Lowest level of a quantum-well structure with 350 meV barriers

In this cross-section the outer rectangles reach to infinity. The inner columns are 3, 5 and 8 nm wide, and the inner rows, from the top, 3, 6 and 8 nm high.

  1    2    3    4    5
  6   [7]   8   [9] [10]
 11  [12] [13] [14]  15
 16   17   18  [19]  20
 21   22   23   24   25

Brackets mark the well material, with V = 0 and effective mass m = 0.067. Elsewhere V = 350 meV and m = 0.1. Bound the lowest level E of −∇·c∇ + V in the plane, where c = (38.1/m) meV·nm², and its binding energy below the continuum of the quantum wells. Then bound the probabilities of some well-occupied rectangles.

Bounds, including those on the binding energy and probabilities, are rounded outwards (lower ones down, upper ones up). Gaps, binding energies and the probabilities' ranges come from the printed bounds.

In meV and nm, c = 568.7 in the well and 381.0 outside. Motion along any one column or row costs at least that line's one-dimensional lowest level ε.

line | well widths | ε ≥
column 1, 6, 11, 16, 21 | no well | 350
column 2, 7, 12, 17, 22 | 9 nm | 38.2
column 3, 8, 13, 18, 23 | 6 nm | 67.4
column 4, 9, 14, 19, 24 | 17 nm | 13.8
column 5, 10, 15, 20, 25 | 3 nm | 147.6
row 1, 2, 3, 4, 5 | no well | 350
row 6, 7, 8, 9, 10 | 3 nm and unbounded | 0
row 11, 12, 13, 14, 15 | 16 nm | 15.3
row 16, 17, 18, 19, 20 | 8 nm | 45.3
row 21, 22, 23, 24, 25 | no well | 350

The outermost lines put the continuum's edge between 147.602 and 147.603. With ε as the potential along the other axis, and the smaller c throughout, the adiabatic bound is E ≥ 37.2 by columns and 32.2 by rows. Hard walls around an 8×17 nm rectangle give E ≤ 568.7×353π²/18496 ≤ 107.2, already a bound state.

Hersch's method gives each shared border its own number p, and adds p∫ψ² over that border to the energy on one side and −p∫ψ² on the other, which changes nothing in total. Each rectangle then separates into intervals with these Robin coefficients at their ends (c∂ψ/∂n + pψ = 0), and E is at least the lowest rectangle's level. The table gives each interval's two coefficients and its ground state, with rounded constants and coordinates measured within the rectangle, and adds up the exact levels, each rounded down.

rectangle | x ends: ground state | y ends: ground state | level ≥
1 | (open, −215): exp(0.564x) | (−260, open): exp(−0.682y) | 350 − 121.4 − 177.5 = 51.1
2 | (215, 170): cos(0.515x − 0.83) | (−390, open): exp(−1.02y) | 350 + 101.0 − 399.3 = 51.7
3 | (−170, −230): cosh(0.619x − 0.91) | (−240, open): exp(−0.630y) | 350 − 146.1 − 151.2 = 52.7
4 | (230, 95): sin(0.247x + 0.39) | (−350, open): exp(−0.919y) | 350 + 23.1 − 321.6 = 51.5
5 | (−95, open): exp(−0.249x) | (−325, open): exp(−0.853y) | 350 − 23.7 − 277.3 = 49.0
6 | (open, −340): exp(0.892x) | (−75, 260): sin(0.136(3−y) + 0.20) | 350 − 303.5 + 7.0 = 53.5
7 | (340, 90): cos(0.432x − 0.95) | (−200, 390): sinh(0.314(3−y) + 0.49) | 106.1 − 56.2 = 49.9
8 | (−90, −175): cosh(0.482x − 0.54) | (−285, 240): cosh(0.749(3−y) + 1.2) | 350 − 88.4 − 214.1 = 47.5
9 | (175, 175): cos(0.231x − 0.93) | (−95, 350): sin(0.179(3−y) + 0.28) | 30.4 + 18.2 = 48.6
10 | (−175, open): exp(−0.308x) | (90, 325): cos(0.428y − 0.35) | −53.9 + 103.9 = 50.0
11 | (open, −355): exp(0.932x) | (205, 75): sin(0.283y + 0.48) | 350 − 330.8 + 30.4 = 49.6
12 | (355, −140): sinh(0.142x + 0.23) | (380, 200): sin(0.324y + 0.45) | −11.5 + 59.7 = 48.2
13 | (140, −85): sinh(0.123x + 0.55) | (220, 285): sin(0.316(6−y) + 0.56) | −8.6 + 56.7 = 48.1
14 | (85, 320): sin(0.223(8−x) + 0.38) | (40, 95): cos(0.184y − 0.37) | 28.2 + 19.2 = 47.4
15 | (−320, open): exp(−0.840x) | (−35, −90): cosh(0.274y − 0.35) | 350 − 268.8 − 28.7 = 52.5
16 | (open, −270): exp(0.709x) | (335, −205): sinh(0.538y + 0.71) | 350 − 191.4 − 110.3 = 48.3
17 | (270, 60): sin(0.448x + 0.56) | (20, −380): cosh(0.997y + 0.053) | 350 + 76.5 − 379.1 = 47.4
18 | (−60, −255): cosh(0.672x − 0.24) | (40, −220): cosh(0.578y + 0.18) | 350 − 172.1 − 127.1 = 50.8
19 | (255, 345): sin(0.272(8−x) + 0.42) | (355, −40): sin(0.0998y + 0.16) | 42.0 + 5.6 = 47.6
20 | (−345, open): exp(−0.906x) | (255, 35): sin(0.210y + 0.30) | 350 − 312.5 + 16.7 = 54.2
21 | (open, −10): exp(0.0262x) | (open, −335): exp(0.879y) | 350 − 0.3 − 294.6 = 55.1
22 | (10, −335): cosh(0.887x + 0.030) | (open, −20): exp(0.0525y) | 350 − 300.1 − 1.1 = 48.8
23 | (335, −335): exp(0.879x) | (open, −40): exp(0.105y) | 350 − 294.6 − 4.2 = 51.2
24 | (335, 220): sin(0.294x + 0.32) | (open, −355): exp(0.932y) | 350 + 32.8 − 330.8 = 52.0
25 | (−220, open): exp(−0.577x) | (open, −255): exp(0.669y) | 350 − 127.1 − 170.7 = 52.2

Hence E ≥ 47.4, set by rectangles 14 and 17. Subdividing tightens this. Each row below uses the optimal p on its grid for the lower bound, and Rayleigh–Ritz with piecewise biquadratic functions for the upper one. Those end in exponential tails.

parts per inner side | per open side | numbers p | lower | upper | gap/binding | time
1 | 1 | 40 | 47.88 | 52.03 | 4.2% | 8 ms
2 | 2 | 180 | 48.70 | 49.72 | 1.0% | 30 ms
4 | 4 | 760 | 49.19 | 49.47 | 0.29% | 80 ms
8 | 8 | 3120 | 49.360 | 49.428 | 0.069% | 0.4 s
16 | 17 | 13284 | 49.407 | 49.425 | 0.018% | 1.9 s

It binds by 98.177 to 98.196 meV (the table divides by the first), where the adiabatic bound allows 110.5 and the certificate 100.3.

Add a potential ±v where the ground state has probability P. As a trial state it gives E(±v) ≤ E ± vP, so with E ≤ 49.425, Hersch's lower bounds on E(+v) and E(−v) confine P.

place | v | E(+v) ≥ | E(−v) ≥ | proved range of P | best trial state
14 | 5 | 51.706 | 46.918 | 45.6% to 50.2% | 47.9%
19 | 2 | 49.900 | 48.793 | 23.7% to 31.6% | 27.7%
13 | 5 | 49.921 | 48.746 | 9.9% to 13.6% | 11.7%
9 | 5 | 49.724 | 48.971 | 5.9% to 9.1% | 7.5%
the barrier | 5 | 49.540 | 49.176 | 2.3% to 5.0% | 3.7%